Forces and potentials from energy bounds for ¹Σ⁺ and ³Σ⁺ in NeO¹⁶⁺ at R = 0.8 bohr

Two electrons move in the continuum around fixed nuclei: Ne and O are a distance R apart, where R = 0.8. In atomic units Ĥ = h₁ + h₂ + 1/r₁₂, with h = −∇²/2 − 10/r_Ne − 8/r_O. Energies omit the nuclear repulsion, 80/0.8 = 100. The point group is C∞v, of whose rotations about the z axis only multiples of 45° are used to sort the states. In each of the sectors ¹Σ⁺ (totally symmetric) and ³Σ⁺, the levels are E₀ ≤ E₁ ≤ …, with each multiplet counted once. What does an enclosure of E₀ prove about the exact state?

Bounds are rounded outwards (lower ones and ρ down, upper ones up), and the factor 2λ + 2c − s is rounded up. Relative widths come from the printed numbers.

Certified lower bounds on the levels of h include −60.119 (1σ), −44.659 (2σ), −25.005 (3σ) and −19.878 (4σ). Their sums bound the levels of Ĥ, as the repulsion is positive. Bazley's projection, 1/r₁₂ ≥ (Q r₁₂ Q)⁻¹ with Q spanned by the pairs of 26 orbitals, restores part of it:

sector | some low configurations without repulsion | Bazley's E₀ ≥ | Bazley's E₁ ≥
¹Σ⁺ | (1σ)² −120.238, 1σ 2σ −104.778, (2σ)² −89.318 | −114.831 | −103.477
³Σ⁺ | 1σ 2σ −104.778, 1σ 3σ −85.124, 1σ 4σ −79.997 | −103.491 | −83.030

A normalized ψ of K correlated Gaussians has λ = ⟨Ĥ⟩ and r = (Ĥ − λ)ψ. Even with half its kinetic energy, h is certified to stay above −125. So with T the electrons' kinetic energy and any s > 0, Ĥ + c ≥ (T + s)/2 for c = 250 + s/2. Given ρ ≤ E₁ and μ ≥ ⟨r|(Ĥ + c)⁻¹|r⟩, the weighted Temple inequality bounds λ − E₀ by ε = μ(ρ + c)/(ρ − λ). Where Bazley's bound on E₀ is closer, ε is the distance to that. The part χ of ψ orthogonal to the exact state lies above ρ and has ⟨χ|Ĥ − E₀|χ⟩ ≤ ε, so ‖χ‖² ≤ b = ε/(ρ − λ) and ⟨χ|T|χ⟩ ≤ τ = 2ε + (2λ + 2c − s)b. By hydrogen's inequality ⟨χ|1/r|χ⟩ ≤ ‖χ‖‖∇χ‖, its 1/r₁₂ is at most √(bτ), and its Σ1/r over both electrons twice that. For an operator A ≥ 0, √⟨A⟩ obeys the triangle inequality, so the exact mean lies between the two values (√⟨ψ|A|ψ⟩ ± √⟨χ|A|χ⟩)², once the larger is divided by 1 − b. Each step is rounded outwards, with μ covering the rounding of λ, and each ± has one more unit in its last digit for the rounding of the root before it.

¹Σ⁺ has ρ = −103.48, s = 50 and c = 275. Some smaller bases give:

K | λ | μ | ε | b | τ | √(T in ψ) ± √τ | exact T
16 | −113.997 | 0.0208 | 0.340 | 0.0324 | 9.50 | 9.67 ± 3.10 | [43, 169]
32 | −114.0057 | 0.00244 | 0.0398 | 0.00379 | 1.12 | 9.67 ± 1.07 | [73, 116]
64 | −114.00662 | 0.000161 | 0.00263 | 0.000250 | 0.0733 | 9.671 ± 0.272 | [88, 99]

At K = 128 (13 s), λ = −114.006680 and μ = 1.05×10⁻⁵. Rounding up, ε = 0.000172, b = 0.000172/10.526680 = 1.64×10⁻⁵, τ = 2·0.000172 + 271.99·1.64×10⁻⁵ = 0.00481 and √(bτ) = 0.000281.

A | mean in ψ | its root ± √(bound in χ) | exact mean | relative width
T | 93.51906 | 9.6705 ± 0.0695 | [92.1, 94.9] | 3.0%
1/r₁₂ | 5.91346 | 2.4318 ± 0.0169 | [5.83, 6.00] | 2.9%
Σ1/r_Ne | 19.31886 | 4.3953 ± 0.0239 | [19.10, 19.53] | 2.2%
Σ1/r_O | 2.53132 | 1.5910 ± 0.0239 | [2.45, 2.61] | 6.3%

³Σ⁺ has ρ = −83.03, s = 50 and c = 275. Some smaller bases give:

K | λ | μ | ε | b | τ | √(T in ψ) ± √τ | exact T
16 | −103.357 | 0.0793 | 0.134 | 0.00660 | 2.21 | 9.04 ± 1.50 | [56, 112]
32 | −103.3868 | 0.00700 | 0.0661 | 0.00325 | 1.09 | 9.04 ± 1.06 | [63, 103]
64 | −103.38964 | 0.000522 | 0.00493 | 0.000243 | 0.0812 | 9.039 ± 0.286 | [76, 87]

At K = 128 (12 s), λ = −103.389833 and μ = 3.54×10⁻⁵. Rounding up, ε = 0.000334, b = 0.000334/20.359833 = 1.65×10⁻⁵, τ = 2·0.000334 + 293.23·1.65×10⁻⁵ = 0.00551 and √(bτ) = 0.000302.

A | mean in ψ | its root ± √(bound in χ) | exact mean | relative width
T | 81.70782 | 9.0392 ± 0.0744 | [80.3, 83.1] | 3.4%
1/r₁₂ | 1.28736 | 1.1346 ± 0.0175 | [1.247, 1.328] | 6.3%
Σ1/r_Ne | 11.27552 | 3.3579 ± 0.0247 | [11.11, 11.45] | 3.0%
Σ1/r_O | 9.20373 | 3.0338 ± 0.0247 | [9.05, 9.36] | 3.4%

The total energy E is E₀ ∈ [λ − ε, λ] plus the centres' own 100. The virial theorem gives the force on a uniform stretch, −R dE/dR = E + ⟨T⟩:

state | E | E + ⟨T⟩ | dE/dR | the frame tends to
¹Σ⁺ | [−14.0069, −14.0066] | [78.0931, 80.8934] | [−101.2, −97.6] | expand
³Σ⁺ | [−3.3902, −3.3898] | [76.9098, 79.7102] | [−99.7, −96.1] | expand

The exact means are ordered as follows.
T: ³Σ⁺ < ¹Σ⁺
1/r₁₂: ³Σ⁺ < ¹Σ⁺
Σ1/r_Ne: ³Σ⁺ < ¹Σ⁺
Σ1/r_O: ¹Σ⁺ < ³Σ⁺